Intermediate Hamiltonians for a spiked oscillator in two dimensions

In the continuum in two dimensions, H = −∇² + V(r) (ħ = 1, mass ½), with V(r) = r² + 1/r^(3/2). Bound the lowest level E with |m| = 1 and with |m| = 2, by splitting off a solvable harmonic Hamiltonian H₀ and projecting the rest on N functions. Errors, in brackets, are relative to the kinetic energy.

Bounds are rounded outwards (lower ones down, upper ones up). Errors come from the printed numbers.

Write H = H₀ + W with W > 0. By Cauchy–Schwarz, W ≥ Σ|i⟩(B⁻¹)ᵢⱼ⟨j| for any N functions, where Bᵢⱼ = ⟨i|1/W|j⟩. Bazley takes H₀'s lowest eigenstates, so the levels are bounded below by those of an N×N matrix, but capped at the first level of H₀ that is left out. Ritz's upper bound uses ⟨i|W|j⟩ in place of B⁻¹. Integrals and eigenvalues are enclosed in interval arithmetic, and errors are measured from the middle of a validated node count's interval. The tables give that matrix's lowest eigenvalue, the cap, and the resulting bounds.

For |m| = 1, 4.82957 < E < 4.82958, with a kinetic energy near 1.75, and the next level is between 8.7661 and 8.7662, with a kinetic energy near 3.76. The base potential r² leaves W = 1/r^(3/2). H₀'s levels begin 4, 8 and 12, and its first two reduced radial functions are r^(3/2) e^(−r²/2) and (1 − r²/2)r^(3/2) e^(−r²/2). In the first, ⟨1/W⟩ ≈ 1.608359, whose inverse 0.621752 replaces ⟨W⟩ ≈ 0.906402. For N = 2, with normalized functions, B ≈ [[1.608359, −0.8529614], [−0.8529614, 2.663845]] and B⁻¹ ≈ [[0.748928, 0.239806], [0.239806, 0.452183]].
N | matrix's lowest | cap | lower | Ritz | lower, next level
1 | 4.622 | 8 | 4.62 (12%) | 4.907 (4.4%) | 8.00 (20%)
2 | 4.7335 | 12 | 4.733 (5.5%) | 4.849 (1.1%) | 8.46 (8.1%)
3 | 4.7715 | 16 | 4.771 (3.3%) | 4.8385 (0.51%) | 8.60 (4.4%)
4 | 4.7896 | 20 | 4.789 (2.3%) | 4.8349 (0.30%) | 8.65 (3.1%)
6 | 4.8062 | 28 | 4.806 (1.3%) | 4.8323 (0.16%) | 8.705 (1.6%)

Lowering the base to r² − 6 makes W more nearly constant, but lowers the caps. In its lowest state, ⟨1/W⟩ ≈ 0.146300, whose inverse 6.83527 replaces ⟨W⟩ ≈ 6.90640. For N = 2, with normalized functions, B ≈ [[0.146300, −0.00898359], [−0.00898359, 0.149356]] and B⁻¹ ≈ [[6.86061, 0.412658], [0.412658, 6.72023]].
N | matrix's lowest | cap | lower | Ritz | lower, next level
1 | 4.83527 | 2 | 2.00 (162%) | 4.907 (4.4%) | 2.00 (180%)
2 | 4.81698 | 6 | 4.816 (0.78%) | 4.849 (1.1%) | 6.00 (74%)
3 | 4.8182 | 10 | 4.818 (0.66%) | 4.8385 (0.51%) | 8.741 (0.67%)
4 | 4.82002 | 14 | 4.8200 (0.55%) | 4.8349 (0.30%) | 8.743 (0.62%)
6 | 4.82261 | 22 | 4.8226 (0.40%) | 4.8323 (0.16%) | 8.749 (0.46%)
The cap sets the lower bound on E at N = 1.
The lowered base gives the better lower bound on E at N = 2, 3, 4 and 6.

For |m| = 2, 6.547778 < E < 6.547779, with a kinetic energy near 2.81, and the next level is between 10.51647 and 10.51648, with a kinetic energy near 4.82. With the base r², H₀'s levels begin 6, 10 and 14, and its first two reduced radial functions are r^(5/2) e^(−r²/2) and (1 − r²/3)r^(5/2) e^(−r²/2). In the first, ⟨1/W⟩ ≈ 2.211494, whose inverse 0.452183 replaces ⟨W⟩ ≈ 0.566502. For N = 2, with normalized functions, B ≈ [[2.211494, −0.9576051], [−0.9576051, 3.179023]] and B⁻¹ ≈ [[0.520010, 0.156641], [0.156641, 0.361746]].
N | matrix's lowest | cap | lower | Ritz | lower, next level
1 | 6.4522 | 10 | 6.452 (3.4%) | 6.567 (0.68%) | 10.00 (11%)
2 | 6.5136 | 14 | 6.513 (1.2%) | 6.5514 (0.13%) | 10.36 (3.2%)
3 | 6.53098 | 18 | 6.530 (0.63%) | 6.5492 (0.051%) | 10.450 (1.4%)
4 | 6.53800 | 22 | 6.5380 (0.35%) | 6.54845 (0.024%) | 10.480 (0.76%)
6 | 6.54341 | 30 | 6.5434 (0.16%) | 6.54803 (0.0090%) | 10.501 (0.32%)

Lowering the base to r² − 6 makes W more nearly constant, but lowers the caps. In its lowest state, ⟨1/W⟩ ≈ 0.1526524, whose inverse 6.55083 replaces ⟨W⟩ ≈ 6.56650. For N = 2, with normalized functions, B ≈ [[0.1526524, −0.005431887], [−0.005431887, 0.1539123]] and B⁻¹ ≈ [[6.55907, 0.231483], [0.231483, 6.50538]].
N | matrix's lowest | cap | lower | Ritz | lower, next level
1 | 6.55083 | 4 | 4.00 (91%) | 6.567 (0.68%) | 4.00 (135%)
2 | 6.54554 | 8 | 6.5455 (0.081%) | 6.5514 (0.13%) | 8.00 (52%)
3 | 6.54597 | 12 | 6.5459 (0.067%) | 6.5492 (0.051%) | 10.5114 (0.11%)
4 | 6.54645 | 16 | 6.5464 (0.049%) | 6.54845 (0.024%) | 10.5121 (0.091%)
6 | 6.547005 | 24 | 6.54700 (0.028%) | 6.54803 (0.0090%) | 10.5138 (0.055%)
The cap sets the lower bound on E at N = 1.
The lowered base gives the better lower bound on E at N = 2, 3, 4 and 6.